Weighted clusters for the spin-1 bilinear-biquadratic model on the doubly decorated body-centred cubic lattice, J = (1, 1), b = −1

Spins 1 sit on the infinite body-centred cubic lattice with two extra sites in a row on every bond. Its 3D cell has nine sites (A, B1 to B8), and B4(−1,−1,−1) is B4 shifted by (−1,−1,−1) cells. Each cell's twelve bonds form two symmetry classes:
class 1, J₁ = 1: A–B1, A–B2, A–B3, A–B4, A–B5, A–B6, A–B7, A–B8 (making eight-arm stars)
class 2, J₂ = 1: B1–B4(−1,−1,−1), B2–B3(1,0,0), B5–B8(0,1,0), B6–B7(0,0,−1) (making dimers)
H = Σ J [Sᵢ·Sⱼ + b (Sᵢ·Sⱼ)²] counts each bond once, with b = −1 and ħ = 1. Bound the ground-state energy per site, e.

Bounds are rounded outwards (lower ones down, upper ones up). Unless stated otherwise, gaps and percentages come from the printed numbers.

Let c₁, c₂ be the means of ⟨S·S⟩ over each class and q₁, q₂ those of ⟨(S·S)²⟩ over each class. Then e = (8/9)c₁ + (4/9)c₂ − (8/9)q₁ − (4/9)q₂. One bond has S·S = −2, −1, 1 at total spin 0, 1, 2, with levels −6, −2, 0. Term by term, e ≥ −(4/3) × 6 = −8.0000.

Any state bounds e from above. These repeat a unit along the given cell vectors, perhaps with commuting or disjoint gates on top, so that interval arithmetic can evaluate them on the infinite lattice.
optimized unit | repeated by | e ≤
18 unentangled spins | (1,1,0) (1,0,1) (0,1,1) | −4 + 10⁻⁶
two 9-site clusters | (1,1,0) (1,0,1) (0,1,1) | −4.6176
two 9-site clusters joined by two 3-site gates | (1,1,0) (1,0,1) (0,1,1) | −4.6758

For Anderson's cluster bound, spread one cell's total couplings, 8 for c₁, 4 for c₂, −8 for q₁ and −4 for q₂, over the matching terms in a cluster, to make an operator W. Averaged over its symmetry copies, ⟨W⟩ = 9e in the ground state, so e ≥ λ/9 for its lowest eigenvalue λ. The weights can be tuned, and other terms added with weights that cancel over equivalent places, since neither changes that average. These are six of 27 clusters tried with tuned weights, each the best trade-off of bound and simplicity in its size range, except V, picked as a weaker contrast:
I, B1 with its two neighbours and one further site: B1, B4(−1,−1,−1), A, B4
II, B1 with its two neighbours and two further sites: B1, B4(−1,−1,−1), A, B4, B1(1,1,1)
III, B1 with its two neighbours and four further sites: B1, B4(−1,−1,−1), A, A(−1,−1,−1), B3, B6, B8
IV, B1 with its two neighbours and five further sites: B1, B4(−1,−1,−1), A, A(−1,−1,−1), B4, B3, B6, B8
V, a class-2 bond with its two neighbours and four further sites: B1, B4(−1,−1,−1), A, A(−1,−1,−1), B4, B1(−1,−1,−1), B1(1,1,1), B4(−2,−2,−2)
VI, B1 with its two neighbours and seven further sites: B1, B4(−1,−1,−1), A, A(−1,−1,−1), B3, B6, B8, B2, B5, B7

The table has certified lower bounds on e, with the number of free weights in brackets. The gap is from a row's best bound to the best trial state's energy, relative to 2.8980, that state's depth below the infinite-temperature energy −16/9.
cluster | sites | bonds by class | equal weights | tuned weights | added pair terms | added four-site terms | gap | seconds
I | 4 | 2+1 | −6.1756 | −5.8011 (2) | none free | none free | 39% | 0.1
II | 5 | 2+2 | −5.5287 | none free | none free | none free | 29% | <0.1
III | 7 | 5+1 | −5.3719 | −5.2073 (4) | −5.2073 (6) | none free | 18% | 0.4
IV | 8 | 6+1 | −5.3327 | −5.1438 (6) | −5.1438 (10) | −5.1438 (12) | 16% | 0.9
V | 8 | 4+3 | −5.6229 | −5.4410 (4) | −5.4410 (8) | −5.4410 (14) | 26% | 1
VI | 10 | 8+1 | −5.3029 | −5.0711 (6) | −4.9545 (14) | not run | 9.6% | 29
On VI, tuned weights close 37% of the gap from −5.3029 and added pair terms 19%. The 7 sites of III beat the 8 of V by 0.2337.

Number the sites of VI from 1 to 10. Each row's terms share its weight evenly.
for | terms | equal weight | mean in a ground state of that W | tuned weight
c₁ | 1–3 | 1 | −0.326 | 4.9
c₁ | 2–4 | 1 | −0.423 | 2.2
c₁ | 3–5, 3–6, 3–7 | 3 | −1.127 | 0.4
c₁ | 3–8, 3–9, 3–10 | 3 | −1.127 | 0.5
c₂ | 1–2 | 4 | −1.953 | 4
q₁ | 1–3 | −1 | 1.559 | −1.1
q₁ | 2–4 | −1 | 1.662 | −0.9
q₁ | 3–5, 3–6, 3–7 | −3 | 2.273 | −3
q₁ | 3–8, 3–9, 3–10 | −3 | 2.273 | −3
q₂ | 1–2 | −4 | 3.885 | −4
Equal weights let c₁ be −1.127 on 3–5 but −0.326 on the equivalent 1–3. Tuning gives these two terms the weights 0.13 and 4.9, and both means become −1.004 in a mixture of the tuned W's lowest states. For total Sᶻ = 4, 5, 6, 7, 8, W's lowest levels are −45.6400, −45.6400, −45.6400, −37.6519, −33.9335, and no other sector goes below the least of them. With these rounded weights, interval Cholesky factorization proves W ≥ −45.6400, so e ≥ −5.0712. The table's −5.0711 comes from a separate certificate, with the weights tuned to seven decimals.

That optimum still tells apart operators that the lattice makes equivalent. Added terms equalize the sets (a), (b) and (c) in turn, each the best of up to four tried, using five of the eight further free weights.
set | added terms | mean just before its turn | weight
(a) | S·S on 1–8, 1–9, 1–10 | 0.589 | −2.18
(a) | S·S on 5–6, 5–7, 6–7 | 0.974 | 1.05
(a) | S·S on 8–9, 8–10, 9–10 | 0.974 | 1.13
(b) | (S·S)² on 1–8, 1–9, 1–10 | 1.149 | −0.85
(b) | (S·S)² on 5–6, 5–7, 6–7 | 1.459 | 0.4
(b) | (S·S)² on 8–9, 8–10, 9–10 | 1.459 | 0.45
(c) | S·S on 1–5, 1–6, 1–7 | 0.537 | −1.52
(c) | S·S on 5–9, 5–10, 6–8, 6–9, 7–8, 7–10 | 0.694 | 1.52
The ten earlier weights are now 2.81, 1.4, 1.91, 1.88, 4, −1.96, −1.02, −2.54, −2.48, −4. With this rounding, W ≥ −44.5976, so e ≥ −4.9553, a gain of 0.1159. With unrounded weights, the three steps bring 79%, 18% and 3% of the gain. The table's −4.9545 comes from a separate certificate, with all 14 free weights tuned to seven decimals.

The best lower bound is the table's entry for VI with added pair terms, whose certificate isn't printed. So −4.9545 ≤ e ≤ −4.6758, which is 0.6758 to 0.9545 below the unentangled state's −4. Diagonalizing 9 sites with periods (1,0,0) (0,1,0) (0,0,1) gives an uncertified −4.2045, which the upper bound rules out for the infinite lattice.
uncertified mean | optimum of cluster VI | best trial state | difference × coefficient in e
c₁ | −0.9196 | −0.8381 | 0.0724
c₂ | −1.7328 | −1.6793 | 0.0238
q₁ | 2.1012 | 1.9665 | 0.1197
q₂ | 3.3730 | 3.2321 | 0.0626
The last column adds up to 0.2785, which differs from cluster VI's gap of 0.2787 owing to rounding.

Retuning cluster IV, without added terms, at other values of b gives these bounds, beside its uncertified means:
b | e ≥ | c₁ | c₂ | q₁ | q₂
−1.75 | −7.7687 | −0.98 | −1.66 | 2.30 | 3.32
−1.5 | −6.8901 | −1.00 | −1.66 | 2.30 | 3.30
−1.25 | −6.0147 | −1.02 | −1.66 | 2.29 | 3.28
−0.75 | −4.2792 | −1.07 | −1.67 | 2.26 | 3.22
−0.5 | −3.4235 | −1.10 | −1.67 | 2.24 | 3.17
0 | −1.7554 | −1.15 | −1.65 | 2.15 | 3.03
Used as a trial state at another b, the original ground state has energy e + ((8/9)q₁ + (4/9)q₂)(b + 1), which can't be below that row's bound. Since e ≤ −4.6758, b = 0 gives (8/9)q₁ + (4/9)q₂ ≥ (−1.7554 + 4.6758)/1 ≥ 2.920 and b = −1.75 gives (8/9)q₁ + (4/9)q₂ ≤ (−7.7687 + 4.6758)/(−0.75) ≤ 4.124.